Euler–Rayleigh sums for a confined well on the line

(a) A particle on the line is kept in |x| < 1, with ∂ψ/∂n = −2ψ at |x| = 1. It has H = p² − λv, with ħ = 1 and v = |x|(1 − |x|). Enclose the coupling λ₁ above which it has a negative level. Also bound the next such coupling λ₂ with the same symmetry.
(b) Enclose the coupling λ₁ above which it has a negative level among odd states. The rest is as in (a).

Bounds are rounded outwards (lower ones down, upper ones up). Gaps and percentages come from the rounded numbers as printed.

(a) The lowest state f is even, so work on 0 < x < 1. The wall sets f′(1) = −2f(1). The regular solution of −f″ = λvf is Σ(−λ)ᵏfₖ, with f₀ = 1, and each xⁿ in vfₖ puts xⁿ⁺²/((n + 1)(n + 2)) into fₖ₊₁. With cₖ = fₖ(1) + fₖ′(1)/2, Σ(−λ)ᵏcₖ is entire of order ½ and equals Π(1 − λ/λⱼ). Newton's identities give sₖ = Σλⱼ⁻ᵏ, and sₖ^(−1/k) < λ₁ < sₖ₋₁/sₖ.

Order 1:
  f₁ = x³/6 − x⁴/12
  c₁ = 5/12 − 1/4 = 1/6
  s₁ = c₁ = 1/6
so λ₁ ≥ 6.

Order 2:
  f₂ = x⁶/180 − x⁷/168 + x⁸/672
  c₂ = 1/45 − 3/112 + 5/672 = 29/10080
  s₂ = c₁s₁ − 2c₂ = 1/36 − 29/5040 = 37/1680
so λ₁ ≥ 6.738 and λ₁ ≤ 7.568.

Order 3:
  f₃ = x⁹/12960 − 29x¹⁰/226800 + x¹¹/14784 − x¹²/88704
  c₃ = 11/25920 − 29/37800 + 13/29568 − 1/12672 = 179/9979200
  s₃ = c₁s₂ − c₂s₁ + 3c₃ = 37/10080 − 29/60480 + 179/3326400 = 257/79200
so λ₁ ≥ 6.75456 and λ₁ ≤ 6.78711.

So 6.75456 ≤ λ₁ ≤ 6.78711, a gap of 0.48% of λ₁ itself. Numerically (uncertified) λ₁ ≈ 6.755246. On the same scale the lower bounds 6.00000, 6.73800 and 6.75456 miss it by 11%, 0.26% and 0.010%, and the upper bounds 7.56800 and 6.78711 by 12% and 0.47%.

Removing the first term from s₂, which works best, gives λ₂ ≥ (37/1680 − 1/6.78711²)^(−1/2) ≥ 56.3, against about 101.8 (uncertified).

(b) Writing ψ = xf(|x|) makes f a radial function in 3 dimensions, with ∇²f = f″ + 2f′/x and weight x². Below, x stands for |x|. The wall sets f′(1) = −3f(1). The regular solution of −∇²f = λvf is Σ(−λ)ᵏfₖ, with f₀ = 1, and each xⁿ in vfₖ puts xⁿ⁺²/((n + 2)(n + 3)) into fₖ₊₁. With cₖ = fₖ(1) + fₖ′(1)/3, Σ(−λ)ᵏcₖ is entire of order ½ and equals Π(1 − λ/λⱼ).

Order 1:
  f₁ = x³/12 − x⁴/20
  c₁ = 1/6 − 7/60 = 1/20
  s₁ = c₁ = 1/20
so λ₁ ≥ 20.

Order 2:
  f₂ = x⁶/504 − x⁷/420 + x⁸/1440
  c₂ = 1/168 − 1/126 + 11/4320 = 17/30240
  s₂ = c₁s₁ − 2c₂ = 1/400 − 17/15120 = 13/9450
so λ₁ ≥ 26.96 and λ₁ ≤ 36.35.

Order 3:
  f₃ = x⁹/45360 − x¹⁰/25200 + 31x¹¹/1330560 − x¹²/224640
  c₃ = 1/11340 − 13/75600 + 31/285120 − 1/44928 = 233/86486400
  s₃ = c₁s₂ − c₂s₁ + 3c₃ = 13/189000 − 17/604800 + 233/28828800 = 251/5148000
so λ₁ ≥ 27.372 and λ₁ ≤ 28.215.

So 27.372 ≤ λ₁ ≤ 28.215, a gap of 3.1% of λ₁ itself. Numerically (uncertified) λ₁ ≈ 27.4185. On the same scale the lower bounds 20.000, 26.960 and 27.372 miss it by 27%, 1.7% and 0.17%, and the upper bounds 36.350 and 28.215 by 33% and 2.9%.

Removing the first term from s₂, which works best, gives λ₂ ≥ (13/9450 − 1/28.215²)^(−1/2) ≥ 91.4, against about 163.9 (uncertified).